Heat-bath dynamics of the paths of a 4-state Markov chain

A doubly infinite sequence of the letters a, b, c, d is a stationary Markov chain, whose transition matrix is [[1,2,1,0], [2,1,0,1], [2,1,1,0], [1,1,1,1]]/4. At rate 1 each site is redrawn given all the others. Bound the generator's gap Δ in equilibrium.

All bounds are rounded outwards (lower ones down, upper ones up). The percentage width comes from the printed bounds, as does the percentage after “at least”, which is rounded down.

Minus the generator is H = Σhᵢ, with projectors hᵢ = 1 − (conditional average over site i). In each context, with a dot for that site, the odds of a:b:c:d are
1:4:2:0 in a·a
2:2:1:0 in a·b
1:0:1:0 in a·c
2:2:0:1 in b·a
4:1:0:1 in b·b
2:0:0:1 in b·c
0:1:0:1 in b·d d·d
1:1:1:0 in c·a
4:1:1:0 in c·b
2:0:1:0 in c·c
1:2:2:1 in d·a
2:1:1:1 in d·b
1:0:1:1 in d·c
Elsewhere its value is forced.
The moves connect all fillings of 2 or more sites, so only constants are invariant.

Path coupling gives Δ ≥ κ if a one-site difference between two copies always heals faster, by κ, than it spreads. The same update rule extends to forbidden configurations, so the copies may pass through those. The difference heals at rate 1, and spreads at the total variation by which it shifts a neighbour's law. When the site beyond is a, b, c, d, that is:
difference | left | right | worst total
a/b | 9/35, 4/15, 1/3, 4/15 | 16/35, 13/30, 1/2, 1/2 | 5/6
a/c | 4/7, 2/5, 1/3, 1/3 | 5/21, 4/15, 1/6, 0 | 88/105
a/d | 3/7, 2/5, 2/3, 1/2 | 5/21, 1/5, 1/3, 1/2 | 7/6
b/c | 2/5, 1/6, 1/6, 4/15 | 1/3, 1/6, 1/3, 1/2 | 9/10
b/d | 3/5, 2/3, 5/6, 3/5 | 1/3, 4/15, 1/3, 0 | 7/6
c/d | 1, 2/3, 1, 2/3 | 1/6, 4/15, 1/3, 1/2 | 3/2
So κ = 1 − 3/2 = −1/2, which fails.

H² is H plus anticommutators, and only nearby ones can be negative. They obey {hᵢ,hⱼ} ≥ −c(hᵢ + hⱼ), with c the largest canonical correlation below 1 between the two sites, given the rest. The leading cases, one for each nonzero value:
context | joint weights | c²
a··a | [[1,4,2,0], [4,4,0,2], [2,2,2,0], [0,0,0,0]] | 7350x² − 2271x + 73 = 0, x = 0.273
a··c | [[1,0,1,0], [4,0,0,2], [2,0,1,0], [0,0,0,0]] | 252x² − 99x + 1 = 0, x = (33 + √977)/168
a··d | [[0,2,0,0], [0,2,0,2], [0,1,0,0], [0,0,0,0]] | 3/10
b··c | [[2,0,2,0], [2,0,0,1], [0,0,0,0], [1,0,1,1]] | 135x² − 42x + 2 = 0, x = (7 + √19)/45
b··d | [[0,4,0,0], [0,1,0,1], [0,0,0,0], [0,1,0,1]] | 1/3
c··a | [[2,8,4,0], [2,2,0,1], [2,2,2,0], [0,0,0,0]] | 630x² − 187x + 7 = 0, x = 0.253
c··b | [[4,4,2,0], [4,1,0,1], [4,1,1,0], [0,0,0,0]] | 540x² − 138x + 5 = 0, x = (23 + √229)/180
c··c | [[2,0,2,0], [2,0,0,1], [2,0,1,0], [0,0,0,0]] | 162x² − 63x + 1 = 0, x = (7 + √41)/36
c··d | [[0,4,0,0], [0,1,0,1], [0,1,0,0], [0,0,0,0]] | 5/12
d··c | [[1,0,1,0], [2,0,0,1], [2,0,1,0], [1,0,1,1]] | (12x − 1)(9x − 2) = 0, x = 2/9
So c ≤ 0.646: H² ≥ (1 − 2c)H has coefficient −0.292 and fails.

The transfer matrix on a, b, c, d is [[1,2,1,0], [2,1,0,1], [2,1,1,0], [1,1,1,1]]/4. From (x − 1)(64x³ − 4x + 1) = 0 its top eigenvalue is 1, with left vector (23, 21, 10, 7) and right (1, 1, 1, 1). So P(aa) = 23/244, P(ab) = 23/122, P(ac) = 23/244, P(ba) = 21/122, P(bb) = 21/244, P(bd) = 21/244, P(ca) = 5/61, P(cb) = 5/122, P(cc) = 5/122, P(da) = 7/244, P(db) = 7/244, P(dc) = 7/244, P(dd) = 7/244.

Upper bounds. A test function Σₓe^(ikx)uₓ gives Δ ≤ f/S, its Dirichlet form over its variance, per site. Below, [w] is 1 where the string w occurs and 0 elsewhere. For u = [a] at k = π, f sums probability × rate × |change|² over one direction of each move that contributes: a(b→a)a 23/244 × 1/7 × 1; a(b→a)b 23/488 × 2/5 × 1; a(c→a)a 23/488 × 1/7 × 1; a(c→a)b 23/976 × 2/5 × 1; a(c→a)c 23/976 × 1/2 × 1; b(b→a)a 21/488 × 2/5 × 1; b(b→a)b 21/976 × 2/3 × 1; b(d→a)a 21/976 × 2/5 × 1; b(d→a)b 21/976 × 2/3 × 1; b(d→a)c 21/976 × 2/3 × 1; c(b→a)a 5/244 × 1/3 × 1; c(b→a)b 5/488 × 2/3 × 1; c(c→a)a 5/244 × 1/3 × 1; c(c→a)b 5/488 × 2/3 × 1; c(c→a)c 5/488 × 2/3 × 1; d(b→a)a 7/488 × 1/6 × 1; d(b→a)b 7/976 × 2/5 × 1; d(c→a)a 7/488 × 1/6 × 1; d(c→a)b 7/976 × 2/5 × 1; d(c→a)c 7/976 × 1/3 × 1; d(d→a)a 7/976 × 1/6 × 1; d(d→a)b 7/976 × 2/5 × 1; d(d→a)c 7/976 × 1/3 × 1. S is the Fourier sum of the covariances at all distances, and both come from unrounded values. The best few distinct bounds from each length of string, with k the best multiple of π/2 or π/3 for each u:
u | mean | covariance at distance 0, 1, … | k | S | f | Δ ≤
[a] | 23/61 | 874/3721, −713/14884, 0.0228 | π | 1426/3599 | 0.1826 | 0.461
[b] | 21/61 | 840/3721, −483/14884, 315/29768 | π | 1176/3599 | 0.1643 | 0.503
[a] − [b] | 2/61 | 2680/3721, −675/3721, 0.0676 | π | 4624/3599 | 0.512 | 0.399
[a] − [c] | 13/61 | 1844/3721, −643/7442, 0.0417 | π | 2844/3599 | 0.408 | 0.517
[ab] | 23/122 | 0.153, −529/14884, 345/29768 | π | 0.264 | 0.186 | 0.705
[ba] | 21/122 | 0.143, −441/14884, 399/29768 | π | 0.238 | 0.193 | 0.811
Optimizing u on 2, 3, 4, 5 sites (9, 28, 88, 277 parameters, 0.3 s) gives Δ ≤ 0.3371, 0.33441, 0.33417, 0.33415 at k = π.

Lower bounds. Let εₘ be the least nonzero level of m consecutive terms with the worst fixed boundary. Terms more than 1 apart commute, so their products are ≥ 0, and ‖h‖ ≤ 1. Squaring the block and adding its translates, as Knabe did, then gives Δ ≥ (mεₘ − 1)/(m − 1). Gosset and Mozgunov's weights j(m + 1 − j) on the terms give (35/32)(ε₅ − 1/7) at m = 5. A semidefinite program also finds a γ for which H² − γH splits into positive m-term pieces and positive distant products, so Δ ≥ γ.
m | largest matrix | εₘ ≥ | that boundary | Knabe | Gosset–Mozgunov | unknowns in the program | γ | seconds
2 | 13 | 0.3545 | c…d | none | none | 38 | 0.273 | 0.08
3 | 41 | 0.3743 | c…c | 0.0614 | 0.103 | 514 | 0.3295 | 0.2
4 | 129 | 0.3745 | c…c | 0.166 | 0.207 | 5527 | 0.33366 | 27
5 | 406 | 0.3647 | c…c | 0.205 | 0.242 | – | not run | 0.7

So 0.33366 ≤ Δ ≤ 0.33415, a width of 0.15% of the upper bound. The level ε₅ exceeds Δ by at least 9.1%.